Barta's bound for the Heisenberg model on a 13-site fragment of the simple cubic lattice

For 13 spins 1/2, H = Σ Sᵢ·Sⱼ over 20 bonds: 1–3, 1–5, 2–3, 2–6, 3–7, 4–5, 4–6, 5–7, 6–7, 6–8, 6–10, 7–9, 7–11, 8–9, 8–12, 9–13, 10–11, 10–12, 11–13, 12–13. Bound the lowest energy E with total Sᶻ = 1/2, and the step from E to the lowest energy with Sᶻ = 3/2.

Bounds are rounded outwards (lower ones down, upper ones up) unless marked “about”. Errors and the step's range come from the printed bounds.

Rotating the sublattice {3,5,6,9,11,12} by π about z (Marshall) makes every exchange element −1/2, so E ≥ min Hψ/ψ for any ψ > 0 on the 1716 configurations with 6 spins down. By Lieb–Mattis the ground state has spin (7 − 6)/2 = 1/2, so E is its energy. If a counts antiparallel bonds, ψ = 1 has Hψ/ψ = 5 − a. As a is at most 20 and averages 20×2×6×7/(13×12) = 140/13, −15 ≤ E ≤ −5.769.

Take ψ = tᵃ with t = 1.25. Exchanging an antiparallel bond's spins adds −½t^(the change in a) to the diagonal energy. The worst configuration at each a:
a | configurations | down spins of the worst | Hψ/ψ
20 | 1 | {3,5,6,9,11,12} | −5 − ½(4t⁻³ + 7t⁻⁴ + 2t⁻⁵ + 6t⁻⁶ + t⁻⁸) ≥ −8.656
18 | 3 | {1,2,7,8,10,13} | −4 − ½(t⁻¹ + 3t⁻³ + 10t⁻⁴ + 4t⁻⁶) ≥ −7.741
17 | 9 | {3,4,7,8,10,13} | −3.5 − ½(2t + t⁻¹ + t⁻² + t⁻³ + 12t⁻⁴) ≥ −8.184
16 | 13 | {3,5,6,8,10,13} | −3 − ½(3 + 2t⁻¹ + 6t⁻² + 4t⁻³ + t⁻⁴) ≥ −8.449
15 | 30 | {1,2,4,9,11,12} | −2.5 − ½(2t + 2 + 4t⁻¹ + 4t⁻² + 3t⁻⁴) ≥ −8.245
14 | 95 | {3,5,6,7,12,13} | −2 − ½(2t² + 4 + 4t⁻¹ + 2t⁻² + 2t⁻³) ≥ −8.315
13 | 177 | {3,4,7,9,11,12} | −1.5 − ½(t⁴ + t² + 3t + 2 + t⁻¹ + 4t⁻² + t⁻⁴) ≥ −8.262
12 | 251 | {3,5,7,9,11,12} | −1 − ½(t⁸ + 2t + 2 + 2t⁻¹ + 4t⁻² + t⁻⁴) ≥ −8.516
11 | 357 | {1,2,4,6,8,13} | −0.5 − ½(t⁶ + t⁴ + 2t + 3 + 2t⁻¹ + 2t⁻²) ≥ −7.819
10 | 316 | {3,5,7,8,9,12} | −½(3t⁴ + 2t² + 2t + 1 + 2t⁻¹) ≥ −7.775
9 | 244 | {3,4,6,7,8,9} | 0.5 − ½(4t⁴ + t² + 3t + t⁻¹) ≥ −7.440
8 | 148 | {3,5,7,9,11,13} | 1 − ½(t⁸ + 3t⁴ + 2t + 2t⁻¹) ≥ −7.693
7 | 57 | {2,3,6,7,8,9} | 1.5 − ½(5t⁴ + 2t³) ≥ −6.557
6 | 12 | {2,4,6,8,10,12} | 2 − ½(t⁸ + 3t⁴ + 2t³) ≥ −6.596
5 | 2 | {1…6} | 2.5 − ½(4t² + 1) ≥ −1.125
4 | 1 | {8…13} | 3 − ½(4t⁴) ≥ −1.883
So E ≥ −8.656. Raising t worsens the row a = 12, and lowering it a = 20. Numerically, those values of a hold 9.8% and 17% of the true state's weight.

For comparison, H is the sum of the stars of 3 and 5 bonds around {3,5,6,9,11,12}, with the minima −(3 + 2)/4 and −(5 + 2)/4, so E ≥ −5×1.25 − 1.75 = −8.

The eigenvector certifies −7.46719 ≤ E ≤ −7.46718. Barta's and Rayleigh's bounds, each optimized, with parameters counted after symmetry and errors relative to that upper end:
  tᵃ (1 parameter): −8.596 (15%) and −7.168 (4.0%)
  a factor per bond and site (19 parameters): −7.919 (6.1%) and −7.313 (2.1%)
  + pairs at distance 2 (35 parameters, 0.2 s): −7.836 (4.9%) and −7.393 (0.99%)
  + all pairs (41 parameters, 0.3 s): −7.788 (4.3%) and −7.417 (0.67%)
Rayleigh's best t is about 1.357, and at its unrounded value Barta's bound is about −11.9.

With 5 spins down, such functions give [−7.035, −6.668]. So by them alone the step lies between −7.035 + 7.417 = 0.382 and −6.668 + 7.788 = 1.12. That sector's eigenvector certifies [−6.69393, −6.69392], and the two eigenvectors narrow the difference to [0.77325, 0.77327].